When does the well e^(−r) − e^(−3r/2)/2 first bind in the s wave? Pointwise and averaged bounds

Take H = −∇² − g v(r) (ħ = 1, mass ½) in the continuum in three dimensions, with v(r) = e^(−r) − e^(−3r/2)/2. Bound states with ℓ = 0 appear at g = g₁, g₂, …. Write the radial function at zero energy as f/r, and bound g₁ by iterating from f₀ = 1 − e^(−r). Compare the start 1 − e^(−3r), and the case of v multiplied by e^(−r).

Bounds are rounded outwards (lower ones down, upper ones up), and Temple's parameter ρ is rounded down. Errors and gaps come from the printed numbers.

Let h = Gf be the bounded solution of −h″ = v f with h(0) = 0. G has a positive kernel and eigenvalues 1/gⱼ, so g₁ lies between the extremes of f/Gf for any positive f (Collatz–Wielandt). Put fₙ₊₁ = Gfₙ.

v f₀ = e^(−r) − e^(−3r/2)/2 − e^(−2r) + e^(−5r/2)/2
f₁ = 547/900 − e^(−r) + 2e^(−3r/2)/9 + e^(−2r)/4 − 2e^(−5r/2)/25
f₀/f₁ has its minimum 1/(547/900) = 900/547 ≈ 1.6453 at r = ∞, and has its maximum, from the slopes, 1/(11/30) = 30/11 ≈ 2.7273 at r = 0.
v f₁ = 547e^(−r)/900 − 547e^(−3r/2)/1800 − e^(−2r) + 13e^(−5r/2)/18 + 5e^(−3r)/36 − 41e^(−7r/2)/200 + e^(−4r)/25
f₂ = 179647/529200 − 547e^(−r)/900 + 547e^(−3r/2)/4050 + e^(−2r)/4 − 26e^(−5r/2)/225 − 5e^(−3r)/324 + 41e^(−7r/2)/2450 − e^(−4r)/400
f₁/f₂ has its minimum (547/900)/(179647/529200) = 321636/179647 ≈ 1.7904 at r = ∞, and has its maximum, from the slopes, (11/30)/(145/756) = 1386/725 ≈ 1.9117 at r = 0. Then f₃ and f₄ are found in the same way, but not written out.

G is symmetric, so aᵢ₊ⱼ = ∫₀^∞ v fᵢ fⱼ dr depends only on i + j, and each aₖ/aₖ₊₁ is a Rayleigh quotient above g₁.
a₀ = 1 − 1/3 − 1 + 2/5 + 1/3 − 1/7 = 9/35 ≈ 0.2571429
a₁ = 52649/378000 ≈ 0.1392831, a₀/a₁ = 97200/52649 ≈ 1.846189
a₂ = 2522599/33169500 ≈ 0.07605176, a₁/a₂ = 18479799/10090396 ≈ 1.831425
a₃ ≈ 0.041582978, a₂/a₃ ≈ 1.828916
a₄ ≈ 0.022741923, a₃/a₄ ≈ 1.828472

Temple's inequality needs a number ρ ≤ g₂. Here Tr G = ∫ r v dr = 7/9 ≈ 0.77778, so g₁ ≤ a₁/a₂ ≤ 1.832 gives g₂ ≥ 1/(7/9 − 1/1.832) ≥ 4.31. With ρ = 4.31, g₁ ≥ (ρaₖ₊₁ − aₖ)/(ρaₖ₊₂ − aₖ₊₁) if the numerator is positive, and k = 0 gives about 0.343167/0.188500. The row for fₙ gives the extremes of fₙ₋₁/fₙ, and then Temple's lower and Rayleigh's upper bound from the unrounded moments up to a₂ₙ, each pair with its relative gap.

iterate | least ratio | greatest | gap/g₁ | Temple | Rayleigh | gap/g₁
f₁ | 1.64 | 2.73 | 60% | 1.8205 | 1.8315 | 0.60%
f₂ | 1.790 | 1.912 | 6.7% | 1.82814 | 1.828473 | 0.018%
f₃ | 1.8210 | 1.842 | 1.1% | 1.8283680 | 1.8283787 | 0.00059%
f₄ | 1.8270 | 1.8306 | 0.20% | 1.82837520 | 1.82837556 | 0.000020%

A validated node count gives 1.828375449 < g₁ < 1.828375451, and g₂ ≈ 10.11. Measured from the middle of that interval, the last step divided the least ratio's error by 5.4 and Rayleigh's by 30. Knowing g₂ ≥ 10.1 would raise Temple's bound at f₂ to 1.8283743, and cut its error from 0.013% to 0.000063%.

Starting instead from f₀ = 1 − e^(−3r):
v f₀ = e^(−r) − e^(−3r/2)/2 − e^(−4r) + e^(−9r/2)/2
f₁ = 959/1296 − e^(−r) + 2e^(−3r/2)/9 + e^(−4r)/16 − 2e^(−9r/2)/81
f₀/f₁ has its minimum 1/(959/1296) = 1296/959 ≈ 1.3514 at r = ∞, and has its maximum, from the slopes, 3/(19/36) = 108/19 ≈ 5.6842 at r = 0.
v f₁ = 959e^(−r)/1296 − 959e^(−3r/2)/2592 − e^(−2r) + 13e^(−5r/2)/18 − e^(−3r)/9 + e^(−5r)/16 − 145e^(−11r/2)/2592 + e^(−6r)/81
f₂ = 25271/58806 − 959e^(−r)/1296 + 959e^(−3r/2)/5832 + e^(−2r)/4 − 26e^(−5r/2)/225 + e^(−3r)/81 − e^(−5r)/400 + 145e^(−11r/2)/78408 − e^(−6r)/2916
f₁/f₂ has its minimum (959/1296)/(25271/58806) = 348117/202168 ≈ 1.7219 at r = ∞, and has its maximum, from the slopes, (19/36)/(4447/17820) = 9405/4447 ≈ 2.1149 at r = 0.
a₀ = 1 − 1/3 − 1/2 + 2/9 + 1/7 − 1/15 = 293/630 ≈ 0.4650794
a₁ = 20187151/87246720 ≈ 0.2313801, a₀/a₁ ≈ 2.010024
a₂ = 10909631/87567480 ≈ 0.1245854, a₁/a₂ ≈ 1.857200
So a₁/a₂ gives g₁ ≤ 1.858, an error of 1.6% instead of 0.17%, and f₁/f₂ lies between 1.72 and 2.12, a gap of 22% instead of 6.7%.

For v multiplied by e^(−r), from f₀ = 1 − e^(−r):
v f₀ = e^(−2r) − e^(−5r/2)/2 − e^(−3r) + e^(−7r/2)/2
f₁ = 4397/44100 − e^(−2r)/4 + 2e^(−5r/2)/25 + e^(−3r)/9 − 2e^(−7r/2)/49
f₀/f₁ has an interior minimum just above 8.1 at r ≈ 0.64, and has its maximum 1/(4397/44100) = 44100/4397 ≈ 10.030 at r = ∞. Then f₂ is found in the same way, but not written out.
a₀ = 1/2 − 1/5 − 2/3 + 2/7 + 1/4 − 1/9 = 73/1260 ≈ 0.05793651
a₁ ≈ 0.00686348534, a₀/a₁ ≈ 8.441266
a₂ ≈ 0.000814645727, a₁/a₂ ≈ 8.425117
a₃ ≈ 0.0000967155284, a₂/a₃ ≈ 8.423112
a₄ ≈ 0.0000114825763, a₃/a₄ ≈ 8.422807
Tr G = 17/100 = 0.17 and g₁ ≤ a₁/a₂ ≤ 8.426 allow ρ = 19.4. Temple's quotient at f₂ is about 0.001061636/0.0001260465, so the moments give 8.42257 ≤ g₁ ≤ 8.422808, while f₁/f₂ lies between 8.365 and 8.55. These gaps are 0.0028% and 2.2% of the node count's g₁ ≈ 8.4227.